Casimir bounds for Fe₇V as a sulfide-bridged trigonal prism with both ends capped

Sites 1, 5, 6, 7 are Fe²⁺ (s = 2); sites 2, 3, 4 are Fe³⁺ (s = 5/2); site 8 is V³⁺ (s = 1). H = Σ J Sᵢ·Sⱼ over 15 bonds (model values, cm⁻¹):
J = 300 on 2–3, 2–4, 3–4
J = 200 on 1–2, 1–3, 1–4, 5–8, 6–8, 7–8
J = 100 on 2–5, 3–6, 4–7, 5–6, 5–7, 6–7
Bound E₀, the lowest of its 405,000 energies, by splitting H into solvable pieces.

Bounds are rounded outwards (lower ones down, upper ones up). Gaps, the slack and its shares come from the printed numbers.

If H is a sum of pieces, E₀ is at least the sum of their lowest eigenvalues. S(A) sums the spins on the sites A, so S(A)² = Σ s(s+1) + 2Σ Sᵢ·Sⱼ. Two such spins of sizes a and b, coupled to c (written a ⊗ b → c), have S(A)·S(B) = [c(c+1) − a(a+1) − b(b+1)]/2. Images are under the 6 symmetries generated by (3 4)(6 7) and (2 3)(5 6).

Minimizing each bond, E₀ ≥ −3×200×2×(5/2 + 1) − 3×300×(5/2)×(5/2 + 1) − 3×100×2×(5/2 + 1) − 3×100×2×(2 + 1) − 3×200×1×(2 + 1) = −17775. That would need S₂·S(1,3,4,5) = −2×7 − 2×8.75 = −31.5, below its minimum −25.

A star is a site with some of its neighbours. A linear program shares the couplings among stars:
  100 S₂·S(1,3,4,5) ≥ −100×(5/2)×(9 + 1) = −2500; likewise S₃·S(1,2,4,6) and S₄·S(1,2,3,7)
  50 S₁·S(2,3,4) ≥ −50×2×(15/2 + 1) = −850
  50 S₂·S(1,3,4) ≥ −50×(5/2)×(7 + 1) = −1000; likewise S₃·S(1,2,4) and S₄·S(1,2,3)
  50 S₅·S(6,7,8) ≥ −50×2×(5 + 1) = −600; likewise S₆·S(5,7,8) and S₇·S(5,6,8)
  150 S₈·S(5,6,7) ≥ −150×1×(6 + 1) = −1050
Pairs in several pieces get their full J: 100 + 2×50 = 200 on 1–2; 2×100 + 2×50 = 300 on 2–3; 2×50 = 100 on 5–6; 150 + 50 = 200 on 5–8 (and pairs equivalent by symmetry). So E₀ ≥ −3×2500 − 850 − 3×1000 − 3×600 − 1050 = −14200. No weights do better: ⟨Sᵢ·Sⱼ⟩ = −17/3 on 1–2, 1–3, 1–4; −43/6 on 2–3, 2–4, 3–4; −5 on 2–5, 3–6, 4–7; −29/6 on 5–6, 5–7, 6–7; −7/3 on 5–8, 6–8, 7–8 obeys all such inequalities at this energy. But it makes S(1,2,3,4)² = 32.25 + 2×(−3×17/3 − 3×43/6) = −44.75, below its minimum 0.75.

Adding triangles and tetrahedra:
  100 S(1,2,3,4)² ≥ 100×(1/2)×(3/2) = 75
  50 S(5,6,7,8)² ≥ 0
  50 S(2,3,4)² ≥ 50×(1/2)×(3/2) = 37.5
  100 S₅·S(2,8) ≥ −100×2×(7/2 + 1) = −900; likewise S₆·S(3,8) and S₇·S(4,8)
Pairs in several pieces get their full J: 200 + 100 = 300 on 2–3; 2×100 = 200 on 5–8 (and pairs equivalent by symmetry). Subtract the squares' s(s+1) terms, 250×6 + 450×8.75 + 50×2 = 5537.5. So E₀ ≥ 75 + 37.5 − 3×900 − 5537.5 = −8125. Bicliques such as S(1,2)·S(3,4) gain nothing.

S(A)², S(B)² and S(A)·S(B) commute, so mixed pieces are solvable too, bonded or not:
  46 S(2,3,4)·S(1,5,6,7,8) + 63.5 S(2,3,4)² + 7 S(1,5,6,7,8)² is least at 1/2 ⊗ 1 → 1/2: 46×(−1) + 63.5×0.75 + 7×2 = 15.625
  −14 S₁·S(5,6,7,8) + 7 S(5,6,7,8)² is least at 2 ⊗ 2 → 4: −14×4 + 7×6 = −14
  54 S₂·S(1,3,4,5) + 13.5 S(1,3,4,5)² is least at 5/2 ⊗ 5 → 5/2: 54×(−15) + 13.5×30 = −405 [3 images]
  10 S₁·S(2,3,4) + 10 S(2,3,4)² is least at 2 ⊗ 3/2 → 1/2: 10×(−4.5) + 10×3.75 = −7.5
  −46 S₂·S(6,7,8) + 22 S(6,7,8)² is least at 5/2 ⊗ 2 → 9/2: −46×5 + 22×6 = −98 [3 images]
  −27 S₅·S(1,3,4) + 9 S(1,3,4)² is least at 2 ⊗ 3 → 5: −27×6 + 9×12 = −54 [3 images]
  84 S₈·S(5,6,7) + 14 S(5,6,7)² is least at 1 ⊗ 3 → 2: 84×(−4) + 14×12 = −168
Pairs in several pieces get their full J: 54 + 46 + 2×27 + 2×18 + 10 = 200 on 1–2; 27 + 14 − 14 − 27 = 0 on 1–5; 14 − 14 = 0 on 1–8; 127 + 2×54 + 27 + 20 + 18 = 300 on 2–3; 54 + 46 = 100 on 2–5; 46 + 27 − 27 − 46 = 0 on 2–6; 46 − 46 = 0 on 2–8; 44 + 28 + 2×14 = 100 on 5–6; 84 + 2×44 + 2×14 = 200 on 5–8 (and pairs equivalent by symmetry). Subtract the squares' s(s+1) terms, 355.5×8.75 + 331×6 + 80×2 = 5256.625. So E₀ ≥ 15.625 − 14 − 3×405 − 7.5 − 3×98 − 3×54 − 168 − 5256.625 = −7101.5.

Any state's mean energy bounds E₀ from above. A collinear state with 3, 4, 5, 8 down frustrates 1–2, 3–4, 5–8, 6–7 and gives −2×1875 − 2×1000 − 3×500 − 4×400 + 2×400 + 1000 + 1875 = −5175. In a coupled state Sᵢ acts as gᵢS(A) (projection theorem), with g = 1 at first. Joining A to B adds the energy K times the product S(A)·S(B), where K = Σ J gᵢgⱼ over the bonds between them:
  Align S(3,7) to 9/2: g = 4/9 for s = 2 and 5/9 for s = 5/2.
  S₅ with S₈, 2 ⊗ 1 → 1: product (2 − 6 − 2)/2 = −3, K = 200, energy −600; g scales by (6 − 3)/2 = 3/2 and −1/2.
  S(3,7) with S₆, 9/2 ⊗ 2 → 5/2: product (8.75 − 24.75 − 6)/2 = −11, K = 100×(5/9) + 100×(4/9) = 100, energy −1100; g scales by (24.75 − 11)/8.75 = 11/7 and −4/7.
  S₁ with S(5,8), 2 ⊗ 1 → 3: product (12 − 6 − 2)/2 = 2, K = 0, energy 0; g scales by (6 + 2)/12 = 2/3 and 1/3.
  S(3,6,7) with S₄, 5/2 ⊗ 5/2 → 1: product (2 − 8.75 − 8.75)/2 = −7.75, K = 300×(55/63) + 100×(44/63) = 20900/63, energy −161975/63; g scales by 1/2 and 1/2.
  S₂ with S(3,4,6,7), 5/2 ⊗ 1 → 3/2: product (3.75 − 8.75 − 2)/2 = −3.5, K = 300×(55/126) + 300×(1/2) = 5900/21, energy −2950/3; g scales by (8.75 − 3.5)/3.75 = 7/5 and −2/5.
  S(1,5,8) with S(2,3,4,6,7), 3 ⊗ 3/2 → 3/2: product (3.75 − 12 − 3.75)/2 = −6, K = 5570/27, energy −11140/9.
So E₀ ≤ −600 − 1100 − 161975/63 − 2950/3 − 11140/9 = −45445/7, with S = 3/2.

method | certified E₀ | relative gap to −6747.1
15 bonds | ≥ −17775.0 | 163%
+ 74 stars | ≥ −14200.0 | 110%
+ 10 triangles and tetrahedra | ≥ −8125.0 | 20%
+ 9 bicliques | ≥ −8125.0 | 20%
13 pieces as above | ≥ −7101.5 | 5.3%
best mixed pieces found (0.6 s) | ≥ −7100.4 | 5.2%
SDP, ⟨O†O⟩ ≥ 0 for O linear in the spins (9 moments, <0.1 s) | ≥ −7780.5 | 15%
SDP, O quadratic (100 moments, 0.2 s) | ≥ −6915.3 | 2.5%
collinear | ≤ −5175.0 | 23%
coupled | ≤ −6492.1 | 3.8%
matrix-product state (55 multiplets kept, S = 1/2, 5 s) | ≤ −6747.1 | 0

Uncertified ⟨Sᵢ·Sⱼ⟩, averaged over images, in the matrix-product state (coupled state in brackets): −1.71 (−1.37) on 1–2, −3.25 (−3.35) on 2–3, −5.65 (−5.24) on 2–5, −2.17 (−1.60) on 5–6, −0.75 (−1.01) on 5–8. The last split's slack, −6747.1 + 7101.5 = 354.4, divides among its pieces by how far their means in that state (from unrounded correlations) exceed their minima:
piece | mean | minimum | share with images
46 S(2,3,4)·S(1,5,6,7,8) + 63.5 S(2,3,4)² + 7 S(1,5,6,7,8)² | 139 | 15.625 | 35%
−46 S₂·S(6,7,8) + 22 S(6,7,8)² | −73.4 | −98 | 21%
84 S₈·S(5,6,7) + 14 S(5,6,7)² | −120 | −168 | 14%
−27 S₅·S(1,3,4) + 9 S(1,3,4)² | −43.8 | −54 | 9%
54 S₂·S(1,3,4,5) + 13.5 S(1,3,4,5)² | −395 | −405 | 8%
−14 S₁·S(5,6,7,8) + 7 S(5,6,7,8)² | 10 | −14 | 7%
10 S₁·S(2,3,4) + 10 S(2,3,4)² | 16 | −7.5 | 7%
Rounding makes the shares total 101%.